Order of two Bloch levels at Γ in a simple cubic lattice with space group P4₃32

A particle in the infinite continuum has H = −∇² + V, with

V = C₁
C₁ = sin 2x sin y + sin 2x cos z + cyclic

Lengths are in units of a/2π and energies of (2πħ/a)²/2m, for a cube of side a. Reciprocal vectors G = (h, j, l) have integer entries, and |G|² = h² + j² + l².

At Bloch vector k = (0, 0, 0), sector A is even under (x, y, z) → (−z + π/2, −y + π/2, −x + π/2), and odd under (−x + π, −y, z + π). Sector B is odd under (−x + π, −y, z + π) and (z + 3π/2, −y + 3π/2, x + π/2). Bound their lowest levels, E_A and E_B, and Δ = E_B − E_A. “+ cyclic” adds the two images, under x → y → z → x, of all the terms before it in its sum.

Bounds are rounded outwards (lower ones down, upper ones up), and each term in a sum's upper bound is rounded up. Percentages and bounds on Δ come from the printed numbers.

Term by term V ≥ −(1×6) = −6, and subdividing the cell proves V ≥ v = −4.25.

Sector A has symmetrized waves of kinetic energy 1, 2, 2, …, of which ten are needed.

function | kinetic energy t | mean square
f₁ = cos x + sin z | 1 | 1
f₂ = sin x sin y + cos y cos z | 2 | 1/2
f₃ = sin x cos z | 2 | 1/4
f₄ = sin 2y | 4 | 1/2
f₅ = sin 2x sin y sin z + cos x cos y sin 2z | 6 | 1/4
f₆ = cos x sin 2y sin z | 6 | 1/8
f₇ = cos 2x sin 2y − sin 2y cos 2z | 8 | 1/2
f₈ = sin 2x sin 2z | 8 | 1/4
f₉ = sin 3x sin y − cos y cos 3z | 10 | 1/2
f₁₀ = sin 3x cos z − sin x cos 3z | 10 | 1/2

C₁f₁ = (1/2) f₂ + f₃ + f₄ + f₅ + 2 f₆ + (1/2) f₇ + f₈ + (1/2) f₉ + (1/2) f₁₀
Vf₁ = 0.5 f₂ + f₃ + f₄ + f₅ + 2 f₆ + 0.5 f₇ + f₈ + 0.5 f₉ + 0.5 f₁₀

So f₁ has energy θ = 1, and squared couplings (after normalization) w₂ = 0.5²/2 = 0.125, w₃ = 1²/4 = 0.25, w₄ = 1²/2 = 0.5, w₅ = 1²/4 = 0.25, w₆ = 2²/8 = 0.5, w₇ = 0.5²/2 = 0.125, w₈ = 1²/4 = 0.25, w₉ = 0.5²/2 = 0.125 and w₁₀ = 0.5²/2 = 0.125. W = V − v is nonnegative with mean 4.25 in f₁, so Cauchy–Schwarz gives W ≥ |Wf₁⟩⟨Wf₁|/⟨f₁, Wf₁⟩ (Aronszajn). This rank-one term lifts the lowest level of −∇² + v from −3.25 to at least E, for any E between that and the next level, −2.25, at which Σ w/(t + v − E) ≤ 4.25²/(E + 3.25) − 4.25. At E = −2.28 the left side is 0.375/0.03 + 0.5/2.03 + 0.75/4.03 + 0.375/6.03 + 0.25/8.03 ≤ 12.500 + 0.247 + 0.187 + 0.063 + 0.032 = 13.029 and the right is at least 14.371, so E_A ≥ −2.28. V averages 0 in f₃, so f₁ + u f₃ has energy (1 + 0.5 u + 0.5 u²)/(1 + 0.25 u²), and u = −0.83 gives E_A ≤ 0.80.

Sector B starts at t = 1, 2, 3, …, of which six are needed.

function | t | mean square
g₁ = cos x − sin z | 1 | 1
g₂ = sin x sin y − cos y cos z | 2 | 1/2
g₃ = sin 2x sin y sin z − cos x cos y sin 2z | 6 | 1/4
g₄ = cos 2x sin 2y + sin 2y cos 2z | 8 | 1/2
g₅ = sin 3x sin y + cos y cos 3z | 10 | 1/2
g₆ = sin 3x cos z + sin x cos 3z | 10 | 1/2

C₁g₁ = (1/2) g₂ − g₃ + (1/2) g₄ + (1/2) g₅ + (1/2) g₆
Vg₁ = 0.5 g₂ − g₃ + 0.5 g₄ + 0.5 g₅ + 0.5 g₆

Here θ = 1, and w₂ = 0.5²/2 = 0.125, w₃ = 1²/4 = 0.25, w₄ = 0.5²/2 = 0.125, w₅ = 0.5²/2 = 0.125 and w₆ = 0.5²/2 = 0.125. Now W has mean 4.25, and E = −2.26 lies between −3.25 and −2.25. The sum is 0.125/0.01 + 0.25/4.01 + 0.125/6.01 + 0.25/8.01 ≤ 12.500 + 0.063 + 0.021 + 0.032 = 12.616, against 4.25²/0.99 − 4.25 ≥ 13.994, so E_B ≥ −2.26. V averages 0 in g₂, so g₁ + u g₂ has energy (1 + 0.5 u + u²)/(1 + 0.5 u²), and u = −0.45 gives E_B ≤ 0.89.

So far −3.06 ≤ Δ ≤ 3.17, which leaves the order open. Now let P project on a sector's n functions of least kinetic energy, listed above or not. Ritz's upper bound ignores the rest. Schur's lower bound keeps the couplings to them, but lowers V to −4.25 among them. Aronszajn's lowers W = V + 4.25 ≥ 0 to WP(PWP)⁻¹PW, and also bounds the second level, which Temple's inequality needs.

sector | n | Ritz (upper) | Schur | Aronszajn | Temple | (upper − best lower)/splitting | time
A | 1 | 1.00 | −2.39 | −2.28 | no bound | 595% | 3 ms
A | 3 | 0.71 | −1.51 | −1.32 | no bound | 368% | 2 ms
A | 8 | 0.52 | −0.13 | −0.01 | −1.47 | 96% | 3 ms
A | 20 | 0.272 | 0.231 | 0.234 | 0.016 | 6.9% | 4 ms
A | 44 | 0.2463 | 0.2440 | 0.2441 | 0.2174 | 0.40% | 6 ms
A | 102 | 0.244461 | 0.244446 | 0.244446 | 0.244099 | 0.0027% | 19 ms
A | 227 | 0.24444776 | 0.24444774 | 0.24444773 | 0.24444719 | 3.6×10⁻⁶% | 78 ms
B | 1 | 1.00 | −2.29 | −2.26 | no bound | 592% | 3 ms
B | 3 | 0.89 | 0.53 | 0.56 | no bound | 60% | 3 ms
B | 9 | 0.842 | 0.743 | 0.748 | 0.457 | 17% | 4 ms
B | 20 | 0.7970 | 0.7948 | 0.7948 | 0.7780 | 0.40% | 5 ms
B | 44 | 0.79567 | 0.79542 | 0.79542 | 0.79190 | 0.045% | 7 ms
B | 98 | 0.7954697 | 0.7954681 | 0.7954682 | 0.7954296 | 0.00027% | 19 ms

Hence 0.55102044 ≤ Δ ≤ 0.55102196, and A is lower. Among all the levels at this k (uncertified), E_A is shared by bands 2 to 4 and E_B is shared by bands 5 to 7.

First-order perturbation theory gives Δ = 0, missing the splitting. Second order gives 1 − 0.375/1 − 0.5/3 − 0.75/5 − 0.375/7 − 0.25/9 ≈ 0.2270 for A, which is provably too low, by about 3.2% of |Δ|. For B it gives 1 − 0.125/1 − 0.25/5 − 0.125/7 − 0.25/9 ≈ 0.7794, which is provably too low, by about 2.9% of |Δ|.

Against E_A ≈ 0.244, at n = 8 the Ritz value, 0.513, is 0.269 too high and the Schur bound, −0.124, is 0.368 too low. The omitted part of the state has mean kinetic energy 7.3 and mean potential −0.8 (uncertified), where the bound assumes −4.25. Giving every omitted function the least of their kinetic energies, 6, makes the Schur bound −0.376, which multiplies its error by 1.7. Using the floor −6 instead makes the Schur bound −0.838, which multiplies its error by 2.9.